The saturation field of the extended Hubbard model on the chain

Spin-½ electrons move on an infinite one-dimensional lattice. The bonds are j–(j+1). Each site has two bonds.

  H = Σ_bonds [−t T_ij + V n_i n_j] + Σ_sites U d_i,

with T_ij = Σ_σ (c†_iσ c_jσ + h.c.), n_i = n_i↑ + n_i↓ and d_i = n_i↑ n_i↓. Here t = 1, V = 1 and U = 12. There is n = 1 electron per site. A field adds −ω times the total Sᶻ. What is the least ω = ω_c at which the state with all spins up is a ground state?

Bounds are rounded outwards (lower ones down, upper ones up), and Lanczos's values of Δ up; a tiny safety margin can shift even round values. Percentages come from the printed bounds.

A lower bound on ω_c. The polarized state cannot hop, and is an eigenstate of H with energy 1 per site. If one flipped spin changes H by Δ, a dilute gas of them wins for ω < −Δ. Apply S⁻_i, summed over the cells R with phase exp(ikR) at k = π. Lanczos's recursion from this state has the diagonal elements 0, 11, 12, 12, 12 and squared couplings 8, 4, 4, 4. Two vectors give Δ = 5.5 − √(30.25 + 8) ≤ −0.6846, and further ones −0.7025, −0.7029 and −0.7029.
A larger basis has every configuration, up to translation, that H reaches in a few steps from a flip within one site. With 25 of them, the lowest Δ is about 0.000 at k = 0, −0.049 at π/6, −0.180 at π/3, −0.357 at π/2, −0.532 at 2π/3, −0.657 at 5π/6 and −0.703 at π. At k = π the proved bounds are:
steps | configurations | ω_c is at least
1 | 3 | 0.6846
2 | 5 | 0.7025
3 | 7 | 0.7029
Going on to 25 configurations adds nothing at this precision.
The flip can also fall apart. A hole at k = π changes H by at most −4.0000, and a distant down electron at k = 0 by at most 12.0000, which together prove nothing.

An upper bound. Spread the terms of one cell of H − ωSᶻ − μ Σ n_i over equivalent places in a cluster operator h. The whole is then a positive sum of symmetric copies of h, so if all spins up is lowest in each, it is an exact ground state. The table has the least ω for which this was proved, with each type of term's total shared equally and with the shares optimized.
row | sites | bonds | equal weights | optimized | excess over 0.7029 | seconds
(a) | 0 1 | 1 | 1.404 | 1.404 | 99.7% | <0.1
(b) | 0 1 2 | 2 | 1.209 | 0.816 | 16% | 0.1
(c) | 0 1 2 3 | 3 | 1.079 | 0.722 | 2.7% | 0.1
(d) | 0 1 2 3 4 | 4 | 1.001 | 0.706 | 0.44% | 0.5
(e) | 0 1 2 3 4 5 | 5 | 0.950 | 0.704 | 0.16% | 1
(f) | 0 1 2 3 4 5 6 | 6 | 0.914 | 0.704 | 0.16% | 3

Row (a), with sites numbered from 1 as listed, has bonds 12. At ω = 1.41 and μ = 5, take
  h = −T_12 + 12(d_1 + d_2)/2 + n_1 n_2 − 5(n_1 + n_2)/2 − 1.41(Sᶻ_1 + Sᶻ_2)/2.
All spins up has −4.705. With Sᶻ lower by ½, 1, 3/2, … the lowest levels exceed that by about 0.85, 0.003, 1.56, 1.41. So ω_c ≤ 1.41. The table's 1.404 has a separate certificate, not shown, with less rounded coefficients.

Row (b) has bonds 12 23. At ω = 0.82 and μ = 6.838, take
  h = −(T_12 + T_23)/2 + 1.593(d_1 + d_3)/2 + 10.407 d_2 + (n_1 n_2 + n_2 n_3)/2 − 1.022(n_1 + n_3)/2 − 5.816 n_2 − 0.411(Sᶻ_1 + Sᶻ_3)/2 − 0.409 Sᶻ_2.
All spins up has −6.248. The levels exceed that by about 0.01, 0.002, 0.02, 0.16, 0.62, 0.82. So ω_c ≤ 0.82. The table's 0.816 has a separate certificate.

Row (c) has bonds 12 23 34. At ω = 0.73 and μ = 7.849, take
  h = −0.354(T_12 + T_34)/2 − 0.646 T_23 + 0.095(d_1 + d_4)/2 + 11.905(d_2 + d_3)/2 + 2.025(n_1 n_2 + n_3 n_4)/2 − 1.025 n_2 n_3 − 1.997(n_1 + n_4)/2 − 5.852(n_2 + n_3)/2 − 0.132(Sᶻ_1 + Sᶻ_4)/2 − 0.598(Sᶻ_2 + Sᶻ_3)/2.
All spins up has −7.214. The levels exceed that by about 0.006, 0.002, 0.007, 0.04, 0.11, 0.17, 0.67, 0.73. So ω_c ≤ 0.73. The table's 0.722 has a separate certificate.

Rows (e) and (f) tie for best, and equal weights reach only 0.914. Result: 0.7029 ≤ ω_c ≤ 0.704. So no larger complex can lie more than 0.0011 per flip below the best of the trial states. The upper bound comes from row (e), by a separate certificate that is not shown.